30 particles with the Yukawa repulsion exp(−5r)/r in a periodic 3D cell

30 identical classical particles lie in a periodic cell of volume 30, which is a right prism over a 60° rhombus, with c/a = √(8/3). They and their images interact by v(r) = exp(−5r)/r. Enclose e₀, the least value of the energy per particle e.

Bounds are rounded outwards (lower ones down, upper ones up). Gaps come from the printed bounds.

The edges are 2.768, 2.768, 4.52, and the wave exp(2πik·x) with indices (n₁ n₂ n₃) has k² = q/183.914, where q = 32n₁² + 32n₂² + 9n₃² − 32n₁n₂. Take Ewald's split v = s + w with s = ∫ exp(−τr²) exp(−6.25/τ) dτ/√(πτ) over τ > π, and let a hat denote the Fourier transform. Then e = b + ½ Σ s(r) + ½ Σ m ŵ(k). The first sum is over a particle's partners and images, averaged over particles, and the second over k ≠ 0, with m = |Σ exp(2πik·x)|²/900. The constant is b = [ŵ(0) − w(0)]/2 = 0.012788. Both sums are nonnegative, so e₀ ≥ 0.01278.

A Bravais lattice fits if its reciprocal basis has integer indices with determinant ±30. The best found are:
basis | q | first three r (partners) | ½ Σ s | ½ Σ m ŵ | e, at most
(1 −1 −3) (1 3 −1) (1 0 5) | 177, 233, 257 | 1.039 (2), 1.059 (2), 1.098 (2) | 0.00585 | 0.00294 | 0.02158
(1 0 4) (3 2 0) (2 −1 −1) | 176, 224, 233 | 1.022 (2), 1.075 (2), 1.083 (2) | 0.00614 | 0.00304 | 0.02197
(1 0 4) (2 −1 0) (2 3 2) | 176, 224, 260 | 0.988 (2), 1.06 (2), 1.162 (4) | 0.00623 | 0.00301 | 0.02203
(2 2 2) (1 −1 −4) (2 −1 2) | 164, 240, 260 | 1.005 (2), 1.06 (2), 1.071 (2) | 0.0063902 | 0.0031719 | 0.02236
The best of 304 numerical descents is lower by 0.00030. A particle's nearest partners average 0.067 at 0.99, 8.8 at 1.01–1.17, 2.27 at 1.19–1.23, 0.33 at 1.26–1.27, 0.27 at 1.28–1.29 and 0.53 at 1.31–1.33, and its verified energy gives e₀ ≤ 0.02128.

Following Delsarte and Yudin, move a function g(x) = Σ g_k cos(2πk·x)/30 from the first sum to the second. Both stay nonnegative if g lies below s summed over images and g_k ≥ −ŵ(k), and the bound rises by [g₀ − g(0)]/2. Linear programs find g, and Taylor bounds on boxes prove the inequality. Gaps are relative to the 0.00849 between b and the upper bound. Unused waves have g_k = 0, so their ½ Σ m ŵ is dropped, which is listed for the best trial on the same scale. The relaxed (dual) optimum can give an unused wave an impossible m ≤ −0.002, and the first with k² < 5.5 is named.
q up to | waves | lower bound | gap | dropped | violated | seconds
41 | 22 | 0.01331 | 94% | 33% | m(1 1 2) = −0.28 | 0.2
132 | 84 | 0.01661 | 55% | 32% | m(2 2 1) = −0.17 | 0.3
224 | 158 | 0.01751 | 44% | 18% | m(3 3 1) = −0.13 | 0.9
449 | 488 | 0.02018 | 13% | under 0.1% | m(2 2 6) = −0.12 | 1.6
672 | 892 | 0.02025 | 12% | under 0.1% | m(3 3 7) = −0.0066 | 7.7
897 | 1350 | 0.02026 | 12% | under 0.1% | m(1 1 10) = −0.099 | 12
So 0.02026 ≤ e₀ ≤ 0.02128.

Some waves of the best certificate, with m averaged over those related by symmetry (uncertified; 0 means zero within the solvers' tolerance):
indices | number | q | k | ŵ | ŵ + g_k | m, relaxed | m, trial
(0 0 1) | 2 | 9 | 0.221 | 0.0547 | 0.0737 | 0 | 7×10⁻⁵
(1 1 0) | 6 | 32 | 0.417 | 0.0312 | 0.0423 | 0 | 4×10⁻⁵
(0 0 2) | 2 | 36 | 0.442 | 0.0284 | 0.0383 | 0 | 2×10⁻⁵
(1 1 3) | 12 | 113 | 0.784 | 0.00506 | 0.00490 | 0 | 0.00050
(2 2 0) | 6 | 128 | 0.834 | 0.00368 | 0.00327 | 0 | 0.0001
(2 1 2) | 12 | 132 | 0.847 | 0.00338 | 0.00277 | 0 | 0.0016
(2 2 1) | 12 | 137 | 0.863 | 0.00304 | 0.00244 | 0 | 0.0017
(0 0 4) | 2 | 144 | 0.885 | 0.00263 | 0.00190 | 0 | 2×10⁻⁶
(2 2 2) | 12 | 164 | 0.944 | 0.00173 | 0.000872 | 0 | 0.0034
(1 1 4) | 12 | 176 | 0.978 | 0.00135 | 0.00041 | 0 | 0.011
(2 1 3) | 12 | 177 | 0.981 | 0.00133 | 0.00038 | 0 | 0.031
(2 2 3) | 12 | 209 | 1.066 | 0.000693 | 0 | 0.12 | 0.17
(3 2 0) | 12 | 224 | 1.104 | 0.000512 | 0 | 0.041 | 0.028
(0 0 5) | 2 | 225 | 1.106 | 0.000502 | 0 | 0.046 | 2×10⁻⁵
(3 2 1) | 24 | 233 | 1.126 | 0.000428 | 0 | 0.14 | 0.13
(2 1 4) | 12 | 240 | 1.142 | 0.000372 | 0 | 0.26 | 0.17
(1 1 5) | 12 | 257 | 1.182 | 0.000266 | 0 | 0.12 | 0.12
(3 2 2) | 24 | 260 | 1.189 | 0.000251 | 0 | 0.11 | 0.075
(2 2 4) | 12 | 272 | 1.216 | 0.000198 | 0 | 0.039 | 0.021
(3 3 0) | 6 | 288 | 1.251 | 0.000145 | 0 | 0.081 | 0.0042
Over all waves, and from unrounded values, the trial's ½ Σ (ŵ + g_k) m is 44% of the gap, with 7% from (2 1 3), and its pairs' s − g is the rest.

The infinite fcc crystal has e = 0.02063. That lies within the enclosure, so no frustration is proved.